Dicke model of 2 + 50 qubits

Qubits with Pauli matrices X, Y, Z form groups of N = 2 and 50, and Σₛ sums over group s. They couple to an untruncated mode through q = a + a† and yₛ = ΣₛXᵢ/√Nₛ. In units of a's quantum,
H = a†a + 0.5Σ₁Zᵢ + 0.75Σ₂Zᵢ + 0.3qy₁ + 0.6qy₂.
Enclose the ground energy E over all spin sectors, and ⟨q²⟩.

Bounds are rounded outwards (lower ones down, upper ones up), and product states' energies are rounded up. Gaps come from the printed numbers.

With |A|² = A†A, a†a = |a − a†|²/4 + q²/4 − 1/2, so the commuting coordinates x = (q, y₁, y₂) have the potential xᵀKx/4, with K = [1, 0.6, 1.2; 0.6, 0, 0; 1.2, 0, 0]. The qubits' splittings are Δ = 1, 1.5. If each group were an oscillator (Holstein–Primakoff), the squared frequencies would be the eigenvalues of diag(1, 1, 1.5)(K + diag(0, 1, 1.5)), so z³ − 4.25z² + 2.98z + 0.72 = 0 and z ≈ −0.189, 1.17, 3.27. A negative root means that ⟨X⟩ = 0 is unstable at large N, so there is no estimate. A product state with ⟨X⟩ = 0.899, 0.48, and each mode in its best Gaussian state, gives E ≤ −39.181. Ritz's method on 1488 permutation-symmetric states about ⟨X⟩ = 0 gives E ≤ −39.333, a gain of C ≈ 0.152.

From below, subtract |A|²/4 for one operator A on each mode and each qubit, as if the ground state were a Gaussian in x.
For a: A = (a − a†) + 0.68q + 0.7y₁ + 0.67y₂. Its commutator leaves (0.68 − 1)/2 = −0.16.
For a qubit of group 1: A = −icY + 1.52(X − y₁/√2) + (0.25q + 1.3y₁ − 0.1y₂)/√2. Its own X has the weight 1.52 + (1.3 − 1.52)/2 = 1.41, so c = 1/1.41 ≈ 0.70922 makes the commutator supply 0.5Z. In the sum over the group, Σ(X − y/√N)² = N − y² and its cross terms cancel, so the group costs 2(c² + 1.52²)/4 ≤ 1.407.
For a qubit of group 2: A = −icY + 1.31(X − y₂/√50) + (0.68q − 0.3y₁ + 1.11y₂)/√50. Its own X has the weight 1.31 + (1.11 − 1.31)/50 = 1.306, so c = 1.5/1.306 ≈ 1.14855, and the cost is 50(c² + 1.31²)/4 ≤ 37.941.
Let W's rows be the linear forms in x that end each A. What is left of K is
K + diag(0, 1.52², 1.31²) − WᵀW = [0.0127, 0.003, 0.0146; 0.003, 0.0404, −0.006; 0.0146, −0.006, 0.0251].
That is positive semidefinite, with the nonzero pivots 0.013, 0.040, 0.0061, so E ≥ −0.16 − 1.407 − 37.941 = −39.508.

With more digits, and with parts of W left out:
restriction | lower bound | gap/C | time
no x in the mode's A (adiabatic) | −39.682 | 2.3 | 20 ms
W diagonal | −40.683 | 8.9 | 20 ms
no q in the qubits' A | −39.751 | 2.8 | 10 ms
no y in the mode's A | −39.672 | 2.2 | 20 ms
no restriction | −39.478 | 0.95 | 20 ms

Re-optimized squares give H + 0.05q² ≥ −38.827 and H − 0.01q² ≥ −39.746. Subtracting E ≤ −39.333 and dividing shows 10.12 ≤ ⟨q²⟩ ≤ 41.3 in the ground state, where a's vacuum has 1.

With one thing changed, and C taken afresh in each row:
change | product state's ⟨X⟩ | its energy | oscillator estimate | E | gap/C
mode–qubit couplings × 0.25 | 0, 0 | −38.5000000 | −38.5121278 | [−38.5121203, −38.5121162] | 3.4e-4
× 0.5 | 0, 0 | −38.500000 | −38.553138 | [−38.552943, −38.552858] | 0.0016
× 0.75 | 0, 0 | −38.5000 | −38.6505 | [−38.6477, −38.6461] | 0.011
× 1.5 | 0.993, 0.909 | −56.923 | unstable | [−57.118, −56.956] | 4.9
× 2 | 0.998, 0.972 | −91.585 | unstable | [−91.714, −91.596] | 11
each N × 4 | 0.899, 0.48 | −156.726 | unstable | [−157.024, −156.872] | 1.0
each N × 20 | 0.899, 0.48 | −783.633 | unstable | [−783.930, −783.778] | 1.0